Ising chain of five spins with a uniform cavity mode

With Pauli matrices X, Y, Z, and no cut-off on the quanta, whose energy is the unit,
H = h + a†a + gV(a + a†), g = 0.5,
h = 0.5(Z₁ + Z₂ + Z₃ + Z₄ + Z₅) − 0.25(Z₁Z₂ + Z₂Z₃ + Z₃Z₄ + Z₄Z₅),
V = X₁ + X₂ + X₃ + X₄ + X₅.
Enclose the lowest energy E.

Bounds, which may include a small safety margin, are rounded outwards (lower ones down, upper ones up). Gaps come from the printed numbers.

h has the lowest level −3.500. With |A|² = A†A, dropping |a + gV|² leaves h − 0.25V² ≥ −6.763, where
V² = 5 + 2(X₁X₂ + X₁X₃ + X₁X₄ + X₁X₅ + X₂X₃ + X₂X₄ + X₂X₅ + X₃X₄ + X₃X₅ + X₄X₅).
The bound ignores the commutators
C = [h, V] = i(Y₁ + Y₂ + Y₃ + Y₄ + Y₅) − 0.5i(Y₁Z₂ + Z₁Y₂ + Y₂Z₃ + Z₂Y₃ + Y₃Z₄ + Z₃Y₄ + Y₄Z₅ + Z₄Y₅),
D = [V, C] = −2(Z₁ + Z₂ + Z₃ + Z₄ + Z₅) − 2(Y₁Y₂ − Z₁Z₂ + Y₂Y₃ − Z₂Z₃ + Y₃Y₄ − Z₃Z₄ + Y₄Y₅ − Z₄Z₅),
C†C = 7 − Z₁ − Z₅ − 2(Z₂ + Z₃ + Z₄) + 0.5(X₁X₂ + Z₁Z₃ + X₂X₃ + Z₂Z₄ + X₃X₄ + Z₃Z₅ + X₄X₅) + 2(Y₁Y₂ + Y₁Y₄ + Y₁Y₅ + Y₂Y₃ + Y₂Y₅ + Y₃Y₄ + Y₄Y₅) + 2.5(Y₁Y₃ + Y₂Y₄ + Y₃Y₅) − Y₁Y₂Z₃ − Z₁Y₂Y₃ − Y₁Z₂Y₄ − Z₁Y₂Y₄ − Y₁Z₂Y₅ − Z₁Y₂Y₅ − Y₁Y₃Z₄ − Y₁Z₃Y₄ − Y₁Y₄Z₅ − Y₁Z₄Y₅ − Y₂Y₃Z₄ − Z₂Y₃Y₄ − Y₂Z₃Y₅ − Z₂Y₃Y₅ − Y₂Y₄Z₅ − Y₂Z₄Y₅ − Y₃Y₄Z₅ − Z₃Y₄Y₅ − 2(Y₁Z₂Y₃ + Y₂Z₃Y₄ + Y₃Z₄Y₅) + 0.5(Y₁Z₂Y₃Z₄ + Y₁Z₂Z₃Y₄ + Z₁Y₂Y₃Z₄ + Z₁Y₂Z₃Y₄ + Y₁Z₂Y₄Z₅ + Y₁Z₂Z₄Y₅ + Z₁Y₂Y₄Z₅ + Z₁Y₂Z₄Y₅ + Y₂Z₃Y₄Z₅ + Y₂Z₃Z₄Y₅ + Z₂Y₃Y₄Z₅ + Z₂Y₃Z₄Y₅).

Eigenstates have ⟨[H, Va]⟩ = ⟨(C − V)a − gV²⟩ = 0. Adding cg times this and its adjoint turns the square into |a + g(1 − c)V − gcC|², and leaves h − g²[(1 + c²)V² − c(1 − c)D + c²C†C]. Its lowest level, a lower bound on E for any c, is at least −6.718 at c = 0.03, −6.699 at 0.05, −6.689 at 0.1, −6.740 at 0.15 and −6.881 at 0.2 (near the best of eleven values tried, 9 ms in all). For c = 0.1 the operator is
h − 0.2525V² + 0.0225D − 0.0025C†C.

The adiabatic bound works with the coordinate q = (a + a†)/2 instead. The zero-point energy of an oscillator of frequency κ gives a†a ≥ (1 − κ²)q² − (1 − κ)/2, and what is left can be minimized at each q. The lowest level of h + qV is concave in q, so it lies above its chords, and its slope is at most 5 in size. At q = 0, ±0.4, …, ±3.2 it is at least −3.501, −3.941, −5.121, −6.727, −8.524, −10.406, −12.331, −14.278, −16.24. With κ = 0.05 the worst piece is −0.649 − 4.8675q + 0.9975q² − 0.475, at q ≈ 2.440, so E ≥ −7.062. A finer and wider grid gives −7.061 at κ = 0.05, and a coherent state at q = 2.4 gives E ≤ −6.570.

Ritz gives −3.975 with 1 quantum, −4.436 with 2, −5.369 with 4, −6.316 with 8 and −6.5859 with 16. From below, E ≥ x if every 32×32 pivot Fₙ = h + n − x − (n + 1)g²VFₙ₊₁⁻¹V is positive, where a completed square shows Fₙ ≥ n/2 for large n. With that and Ritz at 41 quanta, E is in [−6.5870995, −6.5870994] (70 ms). Relative to the shift from h's level (≈ 3.09) the gaps are 5.7% (square), 3.3% (commutator) and 15% (adiabatic).

uncertified means | h | V² | D | C†C
lowest level at c = 0 | −1.25 | 22.03 | 7.41 | 5.01
at c = 0.1 | −0.96 | 23.10 | 5.43 | 6.10
Ritz state, with ⟨a†a⟩ ≈ 5.8 | −0.74 | 23.67 | 3.78 | 10.51

As g varies, with the lower bounds on the left:
g | square | commutator (c) | adiabatic (κ) | E | coherent state
0.125 | −3.582 | −3.549 (0.25) | −3.551 (0.9) | [−3.530, −3.529] | −3.499
0.25 | −3.878 | −3.739 (0.25) | −3.727 (0.55) | [−3.647, −3.646] | −3.499
0.375 | −4.695 | −4.484 (0.2) | −4.645 (0.1) | [−4.262, −4.261] | −4.166
0.5 | −6.763 | −6.689 (0.1) | −7.061 (0.05) | [−6.588, −6.587] | −6.570
0.75 | −14.244 | −14.227 (0.03) | −14.694 (0) | [−14.196, −14.195] | −14.192
1 | −25.096 | −25.089 (0.01) | −25.572 (0) | [−25.073, −25.072] | −25.071